N-representability conditions beyond T1 and T2: 6 electrons in 5 orbitals of nitroxyl with its N–O bond stretched to 1.80 Å

Nitroxyl (HNO, SMILES N=O), with its N–O bond stretched from 1.20 to 1.80 Å. It lies in the xy plane. We keep 6 electrons in 5 atom-centred combinations of RHF/cc-pVDZ orbitals, and freeze the other 10. They are 1 = sp(N→O), 2 = p(O→N), 3 = p(O), 4 = pz(O), 5 = pz(N).

H = Σ h_pq E_pq + ½ Σ (pq|rs)(E_pq E_rs − δ_qr E_ps), where E_pq = a_p†a_q + b_p†b_q, and a and b annihilate up and down electrons. Our bounds are for this finite model, defined by these rounded integrals, with h_pq = h_qp, (pq|rs) = (qp|rs) = (rs|pq) and all others zero. All energies are in millihartree.
h11 = −2690, h22 = −3522, h33 = −3396, h44 = −3384, h55 = −2237, h12 = −149, h13 = 2, h45 = −14
(11|11) = 829, (11|22) = 383, (11|33) = 336, (11|44) = 337, (11|55) = 670, (22|22) = 831, (22|33) = 727, (22|44) = 723, (22|55) = 303, (33|33) = 789, (33|44) = 706, (33|55) = 274, (44|44) = 779, (44|55) = 277, (55|55) = 728
(12|12) = 9, (13|13) = 1, (14|14) = 1, (15|15) = 63, (23|23) = 42, (24|24) = 42, (25|25) = 1, (34|34) = 39, (45|45) = 2
(11|12) = 9, (11|13) = −1, (11|23) = −1, (11|45) = −5, (22|12) = −16, (22|23) = 1, (22|45) = −7, (33|12) = −17, (33|13) = 1, (33|23) = 2, (33|45) = −8, (44|12) = −16, (44|13) = 1, (44|23) = 1, (44|45) = −9, (55|12) = −3, (55|13) = 1, (55|45) = −11
(12|13) = −1, (12|23) = −1, (12|45) = 3, (13|23) = −1, (14|15) = 3, (14|24) = −1, (14|25) = 1, (15|24) = 6, (15|25) = 2, (24|25) = 1, (34|35) = −1

We want a narrow window on the energy E of the lowest singlet. What should we reach for if even the three-index conditions T1 and T2 aren't enough? The variational 2-RDM (two-electron reduced density matrix) lower bound, or bootstrap, is a semidefinite program. Its unknowns are the one- and two-body moments (expectation values), and it minimizes ⟨H⟩ under conditions that the true state meets. The moments that it finds, the minimizer, need not be those of any state. They can be taken real, and averaged over spin rotations and the changes of orbitals' signs that leave H unchanged. We start with the sum rules ⟨N⟩ = 6, ⟨E_pq N⟩ = 6⟨E_pq⟩ and ⟨S²⟩ = 0, and with ⟨O†O⟩ ≥ 0 for every O that removes two electrons (the P condition), adds two (Q) or moves one (G). Once we have added the three-index conditions, we set a target for the gap. At each step we try several further conditions, and keep the cheapest that meets the target, or else the cheapest that gains at least three quarters as much as the best.

For orbital 1, say, n1 = E11, m1 = 2 − n1, q1 = n1 − 1, S1 is its spin, and z1 and s1 project on zero and single occupation. A configuration lists the number of electrons in each orbital. The upper bound comes from a trial state, here the lowest singlet eigenvector, at −11480.371. Its main configurations, with their weights rounded down, are 11211 62.1%, 02211 13.2%, 20211 8.0%, 11220 7.1%, 20220 7.1%, 11202 0.77%. Numbers are computed in floating point unless they are called proved. Proved bounds are rounded outwards. Unproved energies and gains can be off by 1 in their last digit, as we round them so that they add up. Working uses the printed numbers, an expectation value given without working uses the unrounded moments, and a 0 may be a small number rounded.

P, Q and G give −11490.552, which leaves a gap of 10.181. We show a few of the moments, rounded, in units of 10⁻⁴. We mostly pick ones that differ a lot from the trial state's, or that a test below depends on.
moment | meaning | trial state | minimizer
m3 | holes in p(O) | 25 | 346
q1 | excess electrons in sp(N→O) | 101 | 183
z3 | p(O) empty | 12 | 62
q1q2 | excess electrons in sp(N→O) times excess electrons in p(O→N) | −2928 | −3021
S3·S5 | spin correlation of p(O) and pz(N) | 0 | −253
E54 | an electron from pz(O) to pz(N) | 5796 | 6129
E23² | a pair from p(O) to p(O→N) | −256 | −591
Against the trial state, the minimizer changes the terms of H that move no electrons by −6.85. Among the others, it saves most on moving an electron from pz(O) to pz(N) (−3.35), then a pair from p(O) to p(O→N) (−1.41).

Erdahl's T1 condition is ⟨O†O + OO†⟩ ≥ 0 for any sum O of products of three annihilators. The three-body terms cancel. T2 is like T1, but for products of a creator followed by two annihilators. The negative eigenvalues of the whole T1 matrix, over spin orbitals, add up to −1707 in those units, with most weight on products of the orbitals 255 (15%), 122 (9%), 112 (8%) and 125 (8%). Those of T2 add up to −12950, led by 4†25 (5%), 5†14 (5%), 2†14 (4%) and 1†25 (4%).

To find the numbered tests, we scan thousands of simple inequalities at the minimizer, and pick a few that it breaks, favouring short ones with a large estimated gain.

(1) W = S3·S5 − S2·S3 vanishes unless p(O) has an unpaired electron. If only orbital 5 has one too, W ≥ −¾, and if only 2 has, W ≥ −¼. If both have, W is 0 in the quartet and ±½√3 in the doublets. So, rounding down, W ≥ −⅞ s3.
⟨⅞ s3 + S3·S5 − S2·S3⟩ = ⅞(222) + (−253) − 55 ≈ −114, which is impossible. The trial state gives 0.5.

(2) X = q1 + q2, the electrons in sp(N→O) and p(O→N) less 2, takes integer values, so X² ≥ X.
⟨X⟩ = ⟨q1 + q2⟩ = 183 + (−1) = 182
⟨X²⟩ = ⟨2 − s1 − s2 + 2 q1q2⟩ = 20000 − 6973 − 6949 + 2(−3021) = 36
⟨½X(X − 1)⟩ = ½(36) − ½(182) = −73, which is impossible. The trial state gives 39.

T2′ extends T2 by letting each of its two squares add its own single annihilators, on any of the same orbitals, to O.
Adding all of T1, which costs 875, leaves 4.702. Adding all of T2′ as well, which costs 10455, leaves 1.760.

Step 1. Together they give −11482.131, which leaves a gap of 1.760. We set a target of 0.05.
moment | meaning | trial state | minimizer
q4 | excess electrons in pz(O) | 1326 | 1417
s4 | pz(O) singly occupied | 8344 | 8243
S4·S5 | spin correlation of pz(O) and pz(N) | −5959 | −5869
E54 | an electron from pz(O) to pz(N) | 5796 | 5896
E23² | a pair from p(O) to p(O→N) | −256 | −285
Against the trial state, the minimizer changes the terms of H that move no electrons by −2.84. Among the others, it saves most on moving an electron from pz(O) to pz(N) (−1.08).

We can ask that a few orbitals have a positive reduced density matrix, with only the electron numbers and spins that the other orbitals can complete. Its higher moments are new unknowns, shared with any other condition on those orbitals.
A condition's cost is its number of Lagrange multipliers: one for an equation or inequality, and r(r + 1)/2 for each spin block with r rows, which makes 1000 for P, Q and G. Its least eigenvalue is that of its matrix at the current minimizer, in the moments' units, with a row for each distinct product of operators. Its gain is the rise in the bound when we add it and solve again. A density matrix has a row for each allowed state. Higher moments are chosen to make the least eigenvalue as large as possible, even where kept conditions share them.
To search for good orbitals for a type and size of condition, we find its least eigenvalue on up to 20 sets, and try those where it is lowest.
condition | cost | least eigenvalue | gain
density matrix of {1,2,5} | 91 | −2.0 | 0.835
density matrix of {1,2,3,4} | 475 | −1.4 | 0.914
density matrix of {1,2,3,5} | 475 | −1.3 | 0.922
density matrix of {1,2,4,5} | 475 | −2.1 | 1.676
density matrices of all triples | 910 | −2.0 | 1.597
We keep the density matrix of {1,2,4,5}, and the gap falls to 0.084.

Step 2. The unit is now 10⁻⁵.
moment | meaning | trial state | minimizer
m3 | holes in p(O) | 248 | 333
m3q4 | holes in p(O) times excess electrons in pz(O) | 178 | 307
S3·S5 | spin correlation of p(O) and pz(N) | 0 | −21
E13 | an electron from p(O) to sp(N→O) | −484 | −622
E23² | a pair from p(O) to p(O→N) | −2560 | −2807

The Brillouin conditions are ⟨[H, E_pq]⟩ = 0, which holds in any eigenstate.
condition | cost | least eigenvalue | gain
Brillouin conditions | 10 | – | 0.004
density matrix of {2,3,4} | 91 | −0.27 | 0.047
density matrix of {1,2,3,4} | 475 | −2.2 | 0.080
density matrix of {1,3,4,5} | 475 | −2.5 | 0.072
density matrix of {2,3,4,5} | 475 | −2.6 | 0.074
density matrices of all triples | 910 | −2.4 | 0.054
We keep the density matrix of {2,3,4}, and the gap falls to 0.037.

These two additions cost 566, and meet the target. Leaving out each addition in turn would lose 1.723 and 0.047. With our additions but without T2′, the gap would be 0.100.

For the conditions that we kept, the Lagrange multipliers write H as a constant plus terms with nonnegative expectation values (a sum-of-squares certificate, too long to print). Rounding them and the trial state, checking in exact arithmetic and rounding the result outwards proves −11480.408 ≤ E ≤ −11480.370.
Evaluating the certificate in the trial state shows where the remaining gap is, rounded so as to add up: 0.003 in Q, 0.023 in all of T2′, 0.008 in the density matrix of {1,2,4,5} and 0.003 in the density matrix of {2,3,4}. The other conditions have under 0.001 each.